4 to 41 fermions held together by a Gaussian well

N identical fermions move in the three-dimensional continuum at zero total momentum, with H = Σpᵢ²/2m + Σv(rᵢⱼ) over all pairs and v(r) = −4 exp(−r²). Units are ħ = m = 1. They have two spin states. Bound the bottom E of the spectrum when these hold 3 + 1, 6 + 3 or 35 + 6 particles.

Bounds are rounded outwards (lower ones down, upper ones up), with each boson energy in the summary rounded up. Gaps come from the printed numbers.

Pairs. At zero total momentum H is the sum over pairs of ap² + v with a = 2/N (Hall–Post), so an even pair is above that operator's lowest even level, and an odd pair above its lowest odd one (0 if there is none). Even pairs outnumber odd ones by at most Σ(column − row) over the Young diagram whose columns are the spin populations.
Stars. H is also half the sum, over each choice of a central particle, of the others moving independently around it in ap² + v with a = 1/(N − 1) (Lévy-Leblond). They must fill its levels by Pauli's rule. Let Fₙ be the sum of the lowest n states; labels such as 1p count the levels within a partial wave. A spin state with n particles then contributes [(N − n)Fₙ + nFₙ₋₁]/2.
Upper bounds come from determinants of oscillator orbitals, the lowest being exp(−r²/2s), filled in the order x, y, z, xx, xy, xz, yy, …. With Q quanta, their internal kinetic energy is (Q + (3/2)(N − 1))/2s, and their potential energy is a sum of Talmi integrals Iₖ, the means of v in the densities r²ᵏ exp(−r²/2s). As v is concave in r², any tangent α + λr² lies above it, and that solvable problem bounds E from the same side (envelope theory).

N = 3 + 1. At a = 1/2 the even and odd levels are at least −0.7840 and 0. The diagram gives −2, so at least 4 of the 6 pairs are odd, and E ≥ 2 × (−0.7840) + 4 × 0 ≥ −1.568. At a = 1/3 the lowest states are at or above −1.2073 (1s) and 0 (the continuum), so E ≥ 0.5 F₃ + 1.5 F₂ + 1.5 F₁ = 0.5 × (−1.2073) + 1.5 × (−1.2073) + 1.5 × (−1.2073) ≥ −4.226. The determinant has Q = 2 and ⟨H⟩ = 3.25/s + 2I₀ + 4I₁. No s was found that makes this negative.

N = 6 + 3. At a = 2/9 the even and odd levels are at least −1.613 and −0.393. The diagram gives −15, so on average at least 25.5 of the 36 pairs are odd, and E ≥ 10.5 × (−1.613) + 25.5 × (−0.393) ≥ −26.96. At a = 1/8 the lowest states are at or above −2.123 (1s), −1.060 (1p ×3), −0.388 (2s) and −0.192 (1d ×5), so E ≥ 1.5 F₆ + 3 F₅ + 3 F₃ + 1.5 F₂ = 1.5 × (−5.883) + 3 × (−5.691) + 3 × (−4.243) + 1.5 × (−3.183) ≥ −43.41. The determinant has Q = 9 and ⟨H⟩ = 10.5/s + 8I₀ + (183/8)I₁ − (9/4)I₂ + (59/8)I₃. At s = 0.258, I₀, I₁, … ≈ −2.1429, −1.4136, −0.93242, −0.61505, so ⟨H⟩ ≈ 40.698 − 51.917 and E ≤ −11.21.

N = 35 + 6. At a = 2/41 the even and odd levels are at least −2.769 and −2.016. The diagram gives −604, so at least 712 of the 820 pairs are odd, and E ≥ 108 × (−2.769) + 712 × (−2.016) ≥ −1735. At a = 1/40 the lowest states are at or above −3.100 (1s), −2.532 (1p ×3), −2.033 (2s), −1.994 (1d ×5), −1.551 (2p ×3), −1.486 (1f ×7), −1.143 (3s), −1.103 (2d ×5) and −1.010 (1g ×9), so E ≥ 3 F₃₅ + 17.5 F₃₄ + 17.5 F₆ + 3 F₅ = 3 × (−53.502) + 17.5 × (−52.492) + 17.5 × (−14.723) + 3 × (−12.729) ≥ −1375. The determinant has Q = 112 and ⟨H⟩ = 86/s + ⟨V⟩. At s = 0.0916, ⟨H⟩ ≈ 938.9 − 1698.7 and E ≤ −759. The tangent at r = 0.813 has α ≈ −3.4306 and λ ≈ 2.0654, so E ≤ 820α + 172√(82λ) ≤ −574.

Summary. The first bound puts every pair in the even level. The gap is between the best lower bound and the upper one, relative to the size of the lower bound.
N | no Pauli rule | parity | stars | upper bound | gap
3 + 1 | −4.704 | −1.568 | −4.226 | 0 | –
6 + 3 | −58.07 | −26.96 | −43.41 | −11.21 | 58% (parity)
35 + 6 | −2271 | −1735 | −1375 | −759 | 45% (stars)
Subtracting the energy of a Gaussian state of as many bosons proves that antisymmetry costs at least −1.568 + 4.404 = 2.836 for N = 4, −26.96 + 57.53 = 30.57 for N = 9 and −1375 + 2269 = 894 for N = 41.